Ground-state phase diagram of the hard-core lattice gas on the Shastry–Sutherland lattice

The infinite Shastry–Sutherland lattice has sites (1,−2), (−2,−1), (2,1), (−1,2), repeated with periods (6,0) and (0,6), with metric R² = x² + y². Each site has an occupation n = 0 or 1, and H = Σ V nᵢnⱼ − Σ μ nᵢ, counting each pair once, with couplings labelled by symmetry class. No two particles may form a pair of class 1, 2, 3 or 4.

class | R² | example | pairs per site
1 | 8 | (4,−1) to (2,1) | 1/2
2 | 10 | (2,1) to (−1,2) | 2
3 | 20 | (−2,−1) to (2,1) | 1
4 | 32 | (1,−2) to (5,2) | 1/2
5 | 34 | (1,−2) to (−4,1) | 2
6 | 36 | (−4,1) to (2,1) | 2
7 | 58 | (−5,−2) to (2,1) | 2

Bound the ground-state energy per site, E₀, for all real V₅, V₆, V₇ and μ.

With spatial averages θ = ⟨n⟩ and P = ⟨nᵢnⱼ⟩, the energy per site is E = −μθ + 2V₅P₅ + 2V₆P₆ + 2V₇P₇. An inequality that holds in every state of a small cluster can be averaged over all the cluster's symmetry images. That makes it a linear constraint on these moments in any configuration, periodic or not. Below, a, b, c, … are the values on a cluster's sites, in order, and brackets give the classes of their pairs.

On the triangle a (4,−1), b (−1,2), c (1,4) [bc excluded; ab, ac in class 5], the integer N = b+c−a has ⟨N⟩ = θ and ⟨N²⟩ = 3θ − 4P₅, so N(N−1) ≥ 0 gives L₁ = θ − 2P₅ ≥ 0.
On the triangle a (−4,1), b (2,1), c (1,4) [bc excluded; ac in 5; ab in 6], (b+c−a)(b+c−a−1) ≥ 0 gives L₂ = θ − P₅ − P₆ ≥ 0.
On (1,−2), (2,1), (8,1) [ab excluded; bc in 6; ac in 7], (a+b−c)(a+b−c−1) ≥ 0 gives L₃ = θ − P₆ − P₇ ≥ 0.
On (1,−2), (5,2), (−2,5) [ab excluded; ac, bc in 7], (a+b−c)(a+b−c−1) ≥ 0 gives L₄ = θ − 2P₇ ≥ 0.
On a (1,−2), b (2,1), c (−1,2), d (5,2), e (1,4), f (−2,5) [ab, ac, ad, bc, bd, be, bf, ce, cf, de, ef excluded; ae, cd in 6; af, df in 7], N = a+b+c+d+e+f has ⟨N⟩ = 6θ and ⟨N²⟩ = 6θ + 4P₆ + 4P₇, so (N−1)(N−2) ≥ 0 gives L₅ = 1 − 6θ + 2P₆ + 2P₇ ≥ 0.
On a (1,−2), b (4,−1), c (2,1), d (−1,2), e (5,2), f (1,4) [ab, ac, ad, ae, bc, be, cd, ce, cf, df, ef excluded; bd, bf in 5; af, de in 6], N = a+b+c+d+e+f has ⟨N⟩ = 6θ and ⟨N²⟩ = 6θ + 4P₅ + 4P₆, so (N−1)(N−2) ≥ 0 gives L₆ = 1 − 6θ + 2P₅ + 2P₆ ≥ 0.
On a (1,−2), b (−2,−1), c (2,1), d (−1,2), e (5,2), f (1,4), g (−2,5) [ab, ac, ad, ae, bc, bd, cd, ce, cf, cg, df, dg, ef, fg excluded; bf in 5; af, bg, de in 6; ag, be, eg in 7], N = a+b+c+d+e+f+g has ⟨N⟩ = 7θ and ⟨N²⟩ = 7θ + 2P₅ + 6P₆ + 6P₇, so (N−1)(N−2) ≥ 0 gives L₇ = 1 − 7θ + P₅ + 3P₆ + 3P₇ ≥ 0.
On a (1,−2), b (−2,−1), c (4,−1), d (2,1), e (−1,2), f (5,2), g (1,4) [ab, ac, ad, ae, af, bd, be, cd, cf, de, df, dg, eg, fg excluded; bg, ce, cg in 5; ag, bc, ef in 6; bf in 7], N = a+b+c+d+e+f+g has ⟨N⟩ = 7θ and ⟨N²⟩ = 7θ + 6P₅ + 6P₆ + 2P₇, so (N−1)(N−2) ≥ 0 gives L₈ = 1 − 7θ + 3P₅ + 3P₆ + P₇ ≥ 0.
On a (2,−5), b (1,−2), c (−2,−1), d (4,−1), e (2,1), f (8,1), g (−1,2), k (5,2), l (1,4), m (4,5), add these lines, whose means follow the arrows:
  −(a + b + d + e + f + k) → −6θ
  −(cl + gm) → −2P₅
  ae + cd + dm + ef → 4P₆
  ag + ak + bf + fl → 4P₇
  af − cm → 0, in a further class 9, with R² = 72
Over 43 allowed states the least sum is −1, so L₉ = 1 − 6θ − 2P₅ + 4P₆ + 4P₇ ≥ 0.
On a (1,−2), b (−2,−1), c (−4,1), d (2,1), e (−1,2), f (5,2), g (1,4), k (−2,5), l (4,5), m (2,7), add:
  −(c + d + e + g + k + m) → −6θ
  ac + cg + em + fm → 4P₅
  bk + cd + dm + kl → 4P₆
  −(al + bf) → −2P₇
  cm − bl → 0, in class 9
Over 43 allowed states the least sum is −1, so L₁₀ = 1 − 6θ + 4P₅ + 4P₆ − 2P₇ ≥ 0.
On a (2,−5), b (5,−4), c (1,−2), d (7,−2), e (−2,−1), f (4,−1), g (2,1), k (8,1), l (−1,2), m (5,2), o (1,4), p (4,5), add:
  −(a + b + d + e + k + l + o + p) − 2(c + f + g + m) → −16θ
  ad + bg + bk + dg + eo + fl + fo + lp → 8P₅
  ag + bm + cd + co + ef + fp + gk + lm → 8P₆
  al + am + be + ck + cp + dp + em + ko → 8P₇
Over 79 allowed states the least sum is −2, so L₁₁ = 1 − 8θ + 4P₅ + 4P₆ + 4P₇ ≥ 0.
On a (−1,−4), b (5,−4), c (1,−2), d (7,−2), e (−2,−1), f (4,−1), g (−4,1), k (2,1), l (−1,2), m (5,2), o (−5,4), p (1,4), r (7,4), s (−2,5), t (4,5), u (2,7), v (−1,8), add:
  o + v − (b + c + d + m) − 2(f + k + l + p) → −10θ
  2(fl + fp) + af + ak + bk + dk + ep + fr + kr + lt → 12P₅
  2(bm + cd) + cp + es + gk + ku + lm + st → 10P₆
  −(be + cs + ct + dt + em + gv + ko + kv + ms + ou) → −10P₇
  bl + dp − (co + mv) → 0, in class 9
  bp + dl − (ao + rv) → 0, in a further class 10, with R² = 80
Over 600 allowed states the least sum is −2, so L₁₂ = 1 − 5θ + 6P₅ + 5P₆ − 5P₇ ≥ 0.
On a (1,−8), b (−4,−5), c (2,−5), d (−1,−4), e (5,−4), f (−5,−2), g (1,−2), k (−8,−1), l (−2,−1), m (4,−1), o (−4,1), p (2,1), r (8,1), s (−1,2), t (5,2), u (−5,4), v (1,4), w (−2,5), β (4,5), γ (−1,8), add:
  −(d + m + o + v) − 2(c + f + g + l + p + s + t + w) → −20θ
  −(dp + go + lv + ms) − 2(ab + bg + ep + er + ku + lu + sβ + βγ) → −20P₅
  2(ag + bo + de + kl + mβ + pr + sγ + uv) + ds + gv + lm + op → 20P₆
  2(bs + cf + cs + ct + el + fp + fw + gw + gβ + lt + pu + tw) + am + dk + oγ + rv → 28P₇
Over 1,265 allowed states the least sum is −4, so L₁₃ = 1 − 5θ − 5P₅ + 5P₆ + 7P₇ ≥ 0.
On the sites of L₁₃, add:
  −2(c + f + g + l + p + s + t + w) → −16θ
  −(dm + do + mv + ov) − 2(ab + bg + dp + ep + er + go + ku + lu + lv + ms + sβ + βγ) → −28P₅
  2(ag + bo + de + kl + mβ + pr + sγ + uv) + ds + gv + lm + op → 20P₆
  2(bs + cf + cs + ct + el + fp + fw + gw + gβ + lt + pu + tw) → 24P₇
Over 1,265 allowed states the least sum is −4, so L₁₄ = 1 − 4θ − 7P₅ + 5P₆ + 6P₇ ≥ 0.
On a (1,−8), b (2,−5), c (8,−5), d (−1,−4), e (5,−4), f (−5,−2), g (1,−2), k (7,−2), l (−2,−1), m (4,−1), o (2,1), p (8,1), r (−1,2), s (5,2), t (11,2), u (1,4), v (7,4), w (−2,5), β (4,5), γ (5,8), add:
  2(e + k + r + u) − 2(a + c + d + f + m + o + t + v + w + γ) − 4(b + l + p + β) − 6(g + s) → −40θ
  −4(bk + ep + lu + rβ) − 6(eo + ko + mr + mu) → −40P₅
  6(bo + lm + mβ + op) + 2(ag + bc + cp + de + dr + fg + kv + lw + st + sγ + uv + wβ) − (es + gk + gu + rs) → 44P₆
  2(ac + al + am + bf + br + bs + cg + cs + ct + el + fo + fw + gp + gw + gβ + kβ + ls + mt + oγ + pu + pγ + sw + tβ + wγ) → 48P₇
  2(af + bp + lβ + tγ) − 4(er + ku) → 0, in class 9
Over 1,392 allowed states the least sum is −8, so L₁₅ = 2 − 10θ − 10P₅ + 11P₆ + 12P₇ ≥ 0.
On a (1,−8), b (−2,−7), c (−4,−5), d (2,−5), e (−1,−4), f (5,−4), g (−5,−2), k (1,−2), l (7,−2), m (−8,−1), o (−2,−1), p (4,−1), r (−4,1), s (2,1), t (8,1), u (−7,2), v (−1,2), w (5,2), β (−5,4), γ (1,4), ζ (−2,5), η (4,5), κ (2,7), ξ (−1,8), add:
  −(a + c + f + m + t + β + η + ξ) − 2(e + p + r + γ) − 3(d + g + w + ζ) − 4(k + o + s + v) → −44θ
  −(bg + dl + uζ + wκ) − 2(ac + ck + es + fs + ft + kr + mβ + oβ + oγ + pv + vη + ηξ) → −28P₅
  3(ak + cr + ef + mo + pη + st + vξ + βγ) + 2(ev + kγ + op + rs) + ds + gk + oζ + vw → 36P₆
  3(cv + fo + kη + sβ) + 2(dg + dv + dw + gs + gζ + kζ + ow + wζ) + ao + ap + bf + cu + em + kt + lη + mv + rξ + sξ + tγ + βκ → 40P₇
Over 3,740 allowed states the least sum is −8, so L₁₆ = 2 − 11θ − 7P₅ + 9P₆ + 10P₇ ≥ 0.

These, with the obvious P₅ ≥ 0, P₆ ≥ 0 and P₇ ≥ 0, enclose a polytope with 15 vertices. As E is linear, its least value at a vertex bounds E₀ from below.

vertex | k with Lₖ = 0 | θ | P₅ | P₆ | P₇ | E
I | 2, 3, 5, 6, 7, 8, 11 | 1/4 | 0 | 1/4 | 0 | (2V₆ − μ)/4
II | 1, 2, 3, 4 | 0 | 0 | 0 | 0 | 0
III | 1, 2, 3, 4, 5, 6 | 1/4 | 1/8 | 1/8 | 1/8 | (V₅ + V₆ + V₇ − μ)/4
IV | 11 | 1/8 | 0 | 0 | 0 | −μ/8
V | 7, 8, 11 | 1/6 | 1/24 | 0 | 1/24 | (V₅ + V₇ − 2μ)/12
VI | 1, 2, 5, 7, 9, 13, 14, 16 | 1/5 | 1/10 | 1/10 | 0 | (V₅ + V₆ − μ)/5
VII | 1, 4, 5, 6, 7, 8, 9, 10 | 1/5 | 1/10 | 0 | 1/10 | (V₅ + V₇ − μ)/5
VIII | 3, 4, 6, 8, 10, 12 | 1/5 | 0 | 1/10 | 1/10 | (V₆ + V₇ − μ)/5
IX | 7, 9, 11, 13, 15, 16 | 3/20 | 1/20 | 0 | 0 | (2V₅ − 3μ)/20
X | 8, 10, 11, 12 | 3/20 | 0 | 0 | 1/20 | (2V₇ − 3μ)/20
XI | 1, 9, 14, 15, 16 | 1/6 | 1/12 | 0 | 1/24 | (2V₅ + V₇ − 2μ)/12
XII | 4, 10, 12 | 1/6 | 1/24 | 0 | 1/12 | (V₅ + 2V₇ − 2μ)/12
XIII | 1, 13, 14, 15 | 2/15 | 1/15 | 0 | 0 | (2V₅ − 2μ)/15
XIV | 4, 12 | 2/15 | 0 | 0 | 1/15 | (2V₇ − 2μ)/15
XV | 13, 14, 15, 16 | 5/31 | 7/93 | 2/93 | 1/93 | (14V₅ + 4V₆ + 2V₇ − 15μ)/93

Periodic structures realize these:
I: particles only where x + y ≡ 1 mod 3 (4-site cell).
II: the empty lattice.
III: particles only where y ≡ 4, 11 mod 12 (8-site cell).
IV: particles only where x + y ≡ 1 mod 12 (8-site cell).
V: particles only at (2,1), (1,10), with periods (6,6), (−6,12) (12-site cell).
VI: particles only where y ≡ 0 mod 5 (20-site cell).
VII: particles only where 4x + 3y ≡ 1, 17, 20, 28 mod 30 (20-site cell).
VIII: particles only where y ≡ 1, 8 mod 15 (20-site cell).
IX: particles only where 3x + 2y ≡ 1, 2, 10 mod 30 (20-site cell).
X: particles only where 4x + y ≡ 0, 5 mod 15 (20-site cell).
XI: particles only where 4x + y ≡ 2, 4, 21 mod 36 (24-site cell).
XII: particles only at (−1,−4), (10,−1), (2,1), (−5,4), with periods (6,12), (12,−12) (24-site cell).
XIII: particles only at (4,−7), (−1,−4), (7,−2), (2,1), (−7,8), (−2,11), (8,13), (−5,16), with periods (18,0), (0,30) (60-site cell).
XIV: particles only at (−7,−10), (4,−7), (−5,−2), (2,1), (10,5), (−1,8), (8,13), (1,16), with periods (18,0), (0,30) (60-site cell).

No structure was found for XV, so the bounds do not meet everywhere. At μ = 60, V₅ = −29, V₆ = 30, V₇ = 35, for example, XV and XI give −12 ≤ E₀ ≤ −143/12, a gap of 0.65% of the range of the realized vertices' energies, −143/12 to 1. A realized vertex is a ground state wherever no adjacent vertex (in brackets) is lower, for example:
XII: 7V₅ + 2V₇ ≥ 2μ (VII), 12V₆ + 2V₇ ≥ 5V₅ + 2μ (VIII), μ ≥ 5V₅ + 4V₇ (X), 2μ ≥ 5V₅ + 2V₇ (XIV).
XIII: μ ≥ V₅ (II), V₅ + 3V₆ ≥ μ (VI), 2V₅ + μ ≤ 0 (IX), 2V₅ + 5V₇ ≥ 2μ (XI), 8V₅ + 20V₆ + 10V₇ ≥ 13μ (XV).
XIV: μ ≥ V₇ (II), 3V₆ + V₇ ≥ μ (VIII), 2V₇ + μ ≤ 0 (X), 5V₅ + 2V₇ ≥ 2μ (XII).

The last table starts from the box in which each moment has its own range, and admits the Lₖ by cluster size. It counts the region's vertices and those that a structure realizes. The searches whose results were kept took 1 s.

inequalities | vertices | realized | relative volume
none | 16 | 1 | 15700
up to 3 sites | 9 | 1 | 652
up to 6 sites | 9 | 6 | 1.13
up to 7 sites | 9 | 6 | 1.02
up to 10 sites | 11 | 8 | 1.01
up to 12 sites | 12 | 10 | 1.0012
up to 17 sites | 13 | 12 | 1.0005
up to 20 sites | 15 | 14 | 1.00002
up to 24 sites | 15 | 14 | 1.00000